Ground-state bootstrap of a triangle of double wells

On the whole of ℝ³, with ħ = 1, H = ½(p_x² + p_y² + p_z²) + V and
  V = −0.5(x² + y² + z²) + 0.5(x⁴ + y⁴ + z⁴) + 0.5(xy + xz + yz).
Bound the ground energy E₀ on both sides.

Bounds, including derived ones, are rounded outwards (lower ones down, upper ones up). Widths and growth factors come from the printed numbers, and keep two significant digits.

Expanded, V = 0.5x⁴ + 0.5y⁴ + 0.5z⁴ − 0.5x² + 0.5xy + 0.5xz − 0.5y² + 0.5yz − 0.5z². The ground state is invariant under (x, y, z) → (−x, −y, −z), (y, z) → (z, y) and (x, y) → (y, x). The partial derivatives of V are
  V_x = 2x³ − x + 0.5y + 0.5z
  V_y = 2y³ + 0.5x − y + 0.5z
  V_z = 2z³ + 0.5x + 0.5y − z
Stationarity, ⟨[H, O]⟩ = 0, gives
  O = xp_x: ⟨p_x²⟩ = 2⟨x⁴⟩ − ⟨x²⟩ + 0.5⟨xy⟩ + 0.5⟨xz⟩
So E₀ = ⟨ε⟩, with ε = 1.5x⁴ + 1.5y⁴ + 1.5z⁴ − x² + xy + xz − y² + yz − z².

Every state has ⟨O†O⟩ ≥ 0, and the ground state also has ⟨O†[H, O]⟩ ≥ 0, as O cannot lower its energy. For O = ∂_x + W, with a polynomial W, these are ⟨P⟩ ≥ 0 and ⟨N⟩ ≥ 0, where
  P = xV_x + W² − W_x, N = ½V_xx − 2WV_x + 0.5|∇W|², and likewise in the other variables.

From below:
  O = ∂_x + 0.7x + 0.3y + 0.3z: P₁ = 2x⁴ − 0.51x² + 0.92xy + 0.92xz + 0.09y² + 0.18yz + 0.09z² − 0.7
  O = ∂_y + 0.3x + 0.7y + 0.3z: P₂ = 2y⁴ + 0.09x² + 0.92xy + 0.18xz − 0.51y² + 0.92yz + 0.09z² − 0.7
  O = ∂_z + 0.3x + 0.3y + 0.7z: P₃ = 2z⁴ + 0.09x² + 0.18xy + 0.92xz + 0.09y² + 0.92yz − 0.51z² − 0.7
  ε − 0.5P₁ − 0.5P₂ − 0.5P₃ = 0.5x⁴ + 0.5y⁴ + 0.5z⁴ − 0.835x² − 0.01xy − 0.01xz − 0.835y² − 0.01yz − 0.835z² + 1.05
This equals −0.05 + vᵀGv, where the positive pivots of G's Gaussian elimination show that it is a sum of squares:
  v = (z², yz, y², xz, xy, x², 1), G = [0.5, 0, −0.005, 0, 0.0028, −0.005, −0.4175; 0, 0.01, 0, −0.0028, −0.00276, 0.0028, −0.005; −0.005, 0, 0.5, 0.00276, 0, −0.005, −0.4175; 0, −0.0028, 0.00276, 0.01, −0.0028, 0, −0.005; 0.0028, −0.00276, 0, −0.0028, 0.01, 0, −0.005; −0.005, 0.0028, −0.005, 0, 0, 0.5, −0.4175; −0.4175, −0.005, −0.4175, −0.005, −0.005, −0.4175, 1.1], pivots ≈ 0.50, 0.010, 0.50, 0.0092, 0.0078, 0.50, 0.028
Hence E₀ ≥ −0.05.

From above:
  O = ∂_x + 2.2x + 0.1y + 0.1z: N₄ = −8.8x⁴ − 0.4x³y − 0.4x³z + 7.4x² − 2xy − 2xz − 0.1y² − 0.2yz − 0.1z² + 1.93
  O = ∂_y + 0.1x + 2.2y + 0.1z: N₅ = −0.4xy³ − 8.8y⁴ − 0.4y³z − 0.1x² − 2xy − 0.2xz + 7.4y² − 2yz − 0.1z² + 1.93
  O = ∂_z + 0.1x + 0.1y + 2.2z: N₆ = −0.4xz³ − 0.4yz³ − 8.8z⁴ − 0.1x² − 0.2xy − 2xz − 0.1y² − 2yz + 7.4z² + 1.93
  −ε − 0.2N₄ − 0.2N₅ − 0.2N₆ = 0.26x⁴ + 0.08x³y + 0.08x³z + 0.08xy³ + 0.08xz³ + 0.26y⁴ + 0.08y³z + 0.08yz³ + 0.26z⁴ − 0.44x² − 0.16xy − 0.16xz − 0.44y² − 0.16yz − 0.44z² − 1.158
This equals −1.83 + vᵀGv:
  v = (z², yz, y², xz, xy, x², 1), G = [0.26, 0.04, −0.016, 0.04, −0.003, −0.016, −0.22; 0.04, 0.032, 0.04, 0.003, 0.003, −0.003, −0.08; −0.016, 0.04, 0.26, −0.003, 0.04, −0.016, −0.22; 0.04, 0.003, −0.003, 0.032, 0.003, 0.04, −0.08; −0.003, 0.003, 0.04, 0.003, 0.032, 0.04, −0.08; −0.016, −0.003, −0.016, 0.04, 0.04, 0.26, −0.22; −0.22, −0.08, −0.22, −0.08, −0.08, −0.22, 0.672], pivots ≈ 0.26, 0.026, 0.19, 0.025, 0.025, 0.13, 0.027
Hence E₀ ≤ 1.83.

Give weight 1 to x, y and z and weight 2 to each momentum. Both conditions, for all O up to a total weight, and stationarity, for products of two such O, form a semidefinite program in the moments. Its least and greatest ⟨H⟩ bound E₀, and its duals are checked exactly. The width between the bounds is relative to the zero-point energy, E₀ − min V ≈ 1.65.

constraints | free moments | lower | upper | width | seconds
⟨V⟩ with position moments only | 6 | −0.7214 | none | — | 0.03
weight 2, without ⟨O†[H, O]⟩ ≥ 0 | 6 | 0.01 | none | — | 0.04
weight 2 (13 operators) | 6 | 0.01 | 1.74 | 1.0 | 0.06
weight 3 (32 operators) | 15 | 0.908 | 1.13 | 0.13 | 0.1
weight 4 (71 operators) | 29 | 0.92644 | 0.9347 | 0.0050 | 0.6
weight 5 (140 operators) | 54 | 0.9265866 | 0.926621 | 2.1×10⁻⁵ | 3
weight 6 (259 operators) | 92 | 0.92658764 | 0.92658794 | 1.8×10⁻⁷ | 27

Trial states give E₀ ≤ 0.987 (Hartree product) and E₀ ≤ 0.92658771 (24 oscillator states a variable). The bootstrap's upper bound passes the first at weight 4.

With constraints left out at weight 4, each bound's distance from the opposite end of the best interval, [0.92658764, 0.92658771], grows by the factor in brackets:

restriction | lower | upper
momenta appear in no product | 0.898 (×190) | 1.69 (×94)
no O above weight 2 mixes variables | 0.9253 (×8.7) | 0.944 (×2.1)
no O above weight 2 mixes three variables | 0.92642 (×1.1) | 0.9349 (×1.0)
⟨O†[H, O]⟩ ≥ 0 only to weight 3, stationarity kept | 0.908 (×130) | 1.13 (×25)
⟨O†O⟩ only to weight 3 | 0.910 (×110) | 1.04 (×14)

The same constraints bound other means. The further columns are uncertified.

mean of | certified at weight 4 | a loose optimum at weight 2, without ⟨O†[H, O]⟩ ≥ 0 | Hartree product state
x² | [0.4732, 0.4797] | 0.85 | 0.45
xy | [−0.0769, −0.0732] | −0.24 | 0 within 10⁻⁴
x⁴ | [0.5711, 0.5777] | 0.73 | 0.52
p_x² | [0.5954, 0.6000] | 0.37 | 0.59

O = y − z + 0.02xy² − 0.02xz² − 0.08y³ + 0.03y²z − 0.03yz² + 0.08z³ has zero mean, ⟨O[H, O]⟩ ≤ 0.7722 and ⟨O²⟩ ≥ 0.8601, so E₁ − E₀ ≤ 0.898 (diagonalization gives 0.879). The variance of x is at least 0.473, so the dipole sum rule makes its polarizability at least 4 × 0.473² ≥ 0.894. The harmonic approximation min V + ½Σω, with min V ≈ −0.721 and ω ≈ 1.37, 1.61, 2.16, gives 1.849, which is provably too high.